Combining N-representability conditions on a budget: one C=O bond and one C–H σ bond of alanine with its C4–O5 bond stretched to 1.40 Å

Alanine (C₃H₇NO₂, SMILES CC(N)C(=O)O, with its heavy atoms numbered from the left), with its C4–O5 bond stretched from 1.20 to 1.40 Å. Bond lengths in Å: C2–H10 1.10. We keep 6 electrons in 6 localized RHF/6-31G orbitals, and freeze the other 42. Filled in the mean field: 1 = σ(C2–H10), 2 = π(C4–O5), 3 = σ(C4–O5). Empty: 4 = σ*(C4–O5), 5 = π*(C4–O5), 6 = σ*(C2–H10).

H = Σ h_pq E_pq + ½ Σ (pq|rs)(E_pq E_rs − δ_qr E_ps), where E_pq = a_p†a_q + b_p†b_q, and a and b annihilate up and down electrons. Our bounds are for this finite model, defined by these rounded integrals, with h_pq = h_qp, (pq|rs) = (qp|rs) = (rs|pq) and all others zero. Repulsion integrals under 8 were replaced by their mean field. All energies are in millihartree.
h11 = −2208, h22 = −2559, h33 = −3288, h44 = −2212, h55 = −2111, h66 = −1317, h12 = −23, h13 = 20, h14 = 32, h15 = −36, h16 = −100, h25 = 133, h26 = 20, h34 = 193, h36 = −17, h46 = 38, h56 = −37
(11|11) = 685, (11|22) = 192, (11|33) = 216, (11|44) = 222, (11|55) = 255, (11|66) = 635, (22|22) = 601, (22|33) = 578, (22|44) = 560, (22|55) = 446, (22|66) = 190, (33|33) = 778, (33|44) = 705, (33|55) = 513, (33|66) = 214, (44|44) = 686, (44|55) = 517, (44|66) = 219, (55|55) = 532, (55|66) = 249, (66|66) = 638
(16|16) = 159, (23|23) = 53, (24|24) = 27, (25|25) = 124, (34|34) = 189, (35|35) = 26, (45|45) = 36
(11|12) = −15, (11|14) = 17, (11|15) = −38, (11|25) = 38, (11|26) = 11, (11|34) = 31, (11|36) = −8, (11|56) = −11, (22|14) = −11, (22|15) = 16, (22|16) = 22, (22|25) = −121, (22|26) = −15, (22|34) = −108, (22|36) = 10, (33|12) = 10, (33|14) = −14, (33|15) = 22, (33|16) = 28, (33|25) = −44, (33|26) = −13, (33|34) = −52, (33|36) = 14, (44|12) = 10, (44|14) = −13, (44|15) = 21, (44|16) = 29, (44|25) = −45, (44|26) = −13, (44|34) = −52, (44|36) = 12, (55|12) = 12, (55|14) = −9, (55|15) = 24, (55|16) = 33, (55|25) = 42, (55|34) = 48, (66|12) = −14, (66|14) = 16, (66|15) = −34, (66|16) = −9, (66|25) = 36, (66|26) = 11, (66|34) = 29, (66|36) = −8, (66|56) = −11
(16|56) = −15, (23|24) = −13, (23|45) = 36, (24|35) = 22, (25|34) = 120, (35|45) = 17

What is the best lower bound on the energy E of the lowest singlet that we can find, if the conditions that we add to P, Q and G may cost 800 in all? The variational 2-RDM (two-electron reduced density matrix) lower bound, or bootstrap, is a semidefinite program. Its unknowns are the one- and two-body moments (expectation values), and it minimizes ⟨H⟩ under conditions that the true state meets. The moments that it finds, the minimizer, need not be those of any state. They can be taken real, and averaged over spin rotations. We start with the sum rules ⟨N⟩ = 6, ⟨E_pq N⟩ = 6⟨E_pq⟩ and ⟨S²⟩ = 0, and with ⟨O†O⟩ ≥ 0 for every O that removes two electrons (the P condition), adds two (Q) or moves one (G).

For orbital 1, say, n1 = E11, m1 = 2 − n1, S1 is its spin, and z1, s1 and d1 project on zero, single and double occupation. A configuration lists the number of electrons in each orbital. The upper bound comes from a trial state, here the lowest singlet eigenvector, at −10285.724. Its main configurations, with their weights rounded down, are 222000 93.1%, 202020 2.2%, 211110 1.5%, 212010 1.3%, 022002 0.79%, 220200 0.58%. Numbers are computed in floating point unless they are called proved. Proved bounds are rounded outwards. Unproved energies and gains can be off by 1 in their last digit, as we round them so that they add up. Working uses the printed numbers, an expectation value given without working uses the unrounded moments, and a 0 may be a small number rounded.

P, Q and G give −10288.313, which leaves a gap of 2.589. We show a few of the moments, rounded, in units of 10⁻⁴. We mostly pick ones that differ a lot from the trial state's, or that a test below depends on.
moment | meaning | trial state | minimizer
d4 | σ*(C4–O5) doubly occupied | 66 | 76
m1m2 | holes in σ(C2–H10) times holes in π(C4–O5) | 14 | 190
m1n5 | holes in σ(C2–H10) times electrons in π*(C4–O5) | 14 | 191
m3n4 | holes in σ(C4–O5) times electrons in σ*(C4–O5) | 417 | 471
S1·S5 | spin correlation of σ(C2–H10) and π*(C4–O5) | −1 | −12
S2·S4 | spin correlation of π(C4–O5) and σ*(C4–O5) | 35 | 49
E52E43 | electrons from π(C4–O5) to π*(C4–O5) and from σ(C4–O5) to σ*(C4–O5) | −2253 | −2388
Against the trial state, the minimizer changes the terms of H that move no electrons by +6.09. Among the others, it saves most on moving two electrons from π(C4–O5) and σ(C4–O5) to σ*(C4–O5) and π*(C4–O5) (−3.62), then a pair from σ(C4–O5) to σ*(C4–O5) (−1.77), then an electron from π(C4–O5) to π*(C4–O5) (−1.41).
With K = n4 + n5 + n6 electrons excited, ⟨K(K − 1)⟩/⟨K⟩ would be 1 for double excitations alone. It is 0.95 in the trial state and 1.44 in the minimizer, whose excitations come in larger bunches.

Erdahl's T1 condition is ⟨O†O + OO†⟩ ≥ 0 for any sum O of products of three annihilators. The three-body terms cancel. T2 is like T1, but for products of a creator followed by two annihilators. The negative eigenvalues of the whole T1 matrix, over spin orbitals, add up to −782 in those units, with most weight on products of the orbitals 156 (15%), 234 (14%), 235 (9%) and 245 (8%). Those of T2 add up to −3770, led by 5†25 (4%), 5†34 (4%), 2†25 (3%) and 2†16 (3%).

To find the numbered tests, we scan thousands of simple inequalities at the minimizer, and pick a few that it breaks, favouring short ones with a large estimated gain.

(1) The spin of π(C4–O5) can couple to σ*(C4–O5) only while that holds one electron, and S2·S4 is −¾ in a singlet and ¼ in a triplet. So S2·S4 ≤ ¼ s4.
⟨¼ s4 − S2·S4⟩ = ¼(174) − 49 = −5.5, which is impossible. The trial state gives 7.1.

(2) An odd number of electrons in π(C4–O5), σ(C4–O5) and σ*(C4–O5) leaves a net spin. With Y = m2 + m3 − n4 − 1 and T = S2 + S3 + S4, Y + 2Tz is odd, so its square is at least 1, and averaging over rotations gives 3Y² + 4T² ≥ 3.
⟨Y²⟩ = ⟨1 − m2 − m3 + 3 n4 + 2 z2 + 2 z3 + 2 d4 + 2 m2m3 − 2 m2n4 − 2 m3n4⟩ = 10000 − 845 − 322 + 3(327) + 2(270) + 2(73) + 2(76) + 2(229) − 2(250) − 2(471) = 9668
⟨T²⟩ = ⟨¾ s2 + ¾ s3 + ¾ s4 + 2 S2·S3 + 2 S2·S4 + 2 S3·S4⟩ = ¾(305) + ¾(177) + ¾(174) + 2(−73) + 2(49) + 2(−113) = 218
⟨3Y² + 4T² − 3⟩ = 3(9668) + 4(218) − 30000 = −124, which is impossible. The trial state gives 2.4.

(3) The spin of σ(C2–H10) can't pair fully with π(C4–O5) and π*(C4–O5) at once. They have spin j ≤ 1, and its product with a spin ½ is at least −(j + 1)/2. So S1·(S2 + S5) ≥ −s1.
⟨s1 + S1·S2 + S1·S5⟩ = 4 + 1 + (−12) = −7, which is impossible. The trial state gives 0.5.

(4) W = 3 S3·S4 − 5 S2·S4 vanishes unless σ*(C4–O5) has an unpaired electron. If only orbital 3 has one too, W ≥ −9/4, and if only 2 has, W ≥ −5/4. If both have, W is −½ in the quartet and −3 or 4 in the doublets. So W ≥ −3 s4.
⟨3 s4 + 3 S3·S4 − 5 S2·S4⟩ = 3(174) + 3(−113) − 5(49) = −62, which is impossible. The trial state gives 9.6.

T2′ extends T2 by letting each of its two squares add its own single annihilators, on any of the same orbitals, to O. Braces limit O to some orbitals. Three sets in braces give the orbitals for each of O's three factors. Doublet or quartet limits O to that spin.
A condition's cost is its number of Lagrange multipliers: one for an equation or inequality, and r(r + 1)/2 for each spin block with r rows, which makes 2034 for P, Q and G. Its least eigenvalue is that of its matrix at the current minimizer, in the moments' units, with a row for each distinct product of operators. Its gain is the rise in the bound when we add it and solve again.
These are the candidates, each tried on its own. Some come from the tests. The others are of types drawn at random, with any orbitals picked from many choices for a large estimated gain, at this minimizer or at the one with another candidate added.
condition | cost | least eigenvalue | gain
(a) (2) alone | 1 | – | 0.065
(b) (3) for every choice of orbitals | 60 | – | 0.105
(c) T2′ on {1,2} | 81 | 0 | 0.000
(d) quartet T2 on {1,2,3,4,5}†{2,4}{3,4} | 120 | −22 | 0.885
(e) T2 on {3,5}†{2,4}{3,4} | 126 | −14 | 0.293
(f) T1 on {1}{4,5,6}{2,3,5,6} | 255 | −31 | 0.468
(g) T2 on {1,2,6} | 423 | −13 | 0.135
(h) T1 on {2,3}{3,4,5}{1,2,4,5} | 480 | −36 | 1.330

Do the gains add? We try some pairs.
conditions | cost | sum of their gains | gain together
(a) and (c) | 82 | 0.065 | 0.065
(a) and (d) | 121 | 0.950 | 0.885
(a) and (e) | 127 | 0.358 | 0.293
(a) and (f) | 256 | 0.533 | 0.468
(a) and (g) | 424 | 0.200 | 0.216
(b) and (e) | 186 | 0.398 | 0.356
(b) and (h) | 540 | 1.435 | 1.330
(c) and (d) | 201 | 0.885 | 0.891
(c) and (g) | 504 | 0.135 | 0.135
(e) and (f) | 381 | 0.761 | 0.759
(e) and (g) | 549 | 0.428 | 0.435
(g) and (h) | 903 | 1.465 | 1.376
Of these pairs, (b) and (h) overlap most, by 0.105. (a) and (g) help each other most, by 0.016.

These are all the combinations that fit the budget and leave no room for another candidate.
conditions | cost | sum of their gains | gain together
(a), (b), (c), (d), (e) and (f) | 643 | 1.816 | 1.143
(a), (b), (c), (d) and (g) | 685 | 1.190 | 1.014
(a), (b), (c), (d) and (h) | 742 | 2.385 | 1.342
(a), (b), (c), (e) and (g) | 691 | 0.598 | 0.471
(a), (b), (c), (e) and (h) | 748 | 1.793 | 1.332
(a), (b), (d), (e) and (g) | 730 | 1.483 | 1.016
(a), (b), (d), (e) and (h) | 787 | 2.678 | 1.342
(a), (b), (f) and (g) | 739 | 0.773 | 0.512
(a), (b), (f) and (h) | 796 | 1.968 | 1.492
(a), (c), (d), (e) and (g) | 751 | 1.378 | 1.016
(a), (c), (f) and (g) | 760 | 0.668 | 0.512
(a), (d), (f) and (g) | 799 | 1.553 | 1.180
We keep (a), (b), (f) and (h). Adding up the separate gains would have chosen (a), (b), (d), (e) and (h), and lost 0.150.

The gap is now 1.097. What is still wrong with the minimizer?
moment | meaning | trial state | minimizer
m1m2 | holes in σ(C2–H10) times holes in π(C4–O5) | 14 | 165
m1n4 | holes in σ(C2–H10) times electrons in σ*(C4–O5) | 5 | 153
n4n6 | electrons in σ*(C4–O5) times electrons in σ*(C2–H10) | 5 | 154
E43² | a pair from σ(C4–O5) to σ*(C4–O5) | −1546 | −1599
E52E43 | electrons from π(C4–O5) to π*(C4–O5) and from σ(C4–O5) to σ*(C4–O5) | −2253 | −2344
Against the trial state, the minimizer changes the terms of H that move no electrons by +3.05. Among the others, it saves most on moving two electrons from π(C4–O5) and σ(C4–O5) to σ*(C4–O5) and π*(C4–O5) (−1.96), then a pair from σ(C4–O5) to σ*(C4–O5) (−0.99).
⟨K(K − 1)⟩/⟨K⟩ is 1.41, against 0.95 in the trial state.

The negative eigenvalues of T1 add up to −132, led by 245 (9%), 235 (9%), 136 (8%) and 156 (8%). Those of T2 add up to −1064, led by 5†25 (6%), 6†16 (5%), 4†34 (4%) and 2†25 (3%).

Leaving out each addition in turn would lose 0.000, 0.000, 0.162 and 1.024. So (3) for every choice of orbitals, for one, could now be dropped. For comparison, P, Q and G would leave 0.927 with all of T1 at a cost of 2695, or 0.100 with all of T2′ at a cost of 30201.

For the conditions that we kept, the Lagrange multipliers write H as a constant plus terms with nonnegative expectation values (a sum-of-squares certificate, too long to print). Rounding them and the trial state, checking in exact arithmetic and rounding the result outwards proves −10286.822 ≤ E ≤ −10285.723.
Evaluating the certificate in the trial state shows where the remaining gap is, rounded so as to add up: 0.075 in P, 0.092 in Q, 0.816 in G, 0.049 in T1 on {1}{4,5,6}{2,3,5,6} and 0.065 in T1 on {2,3}{3,4,5}{1,2,4,5}. The other conditions have under 0.001 each.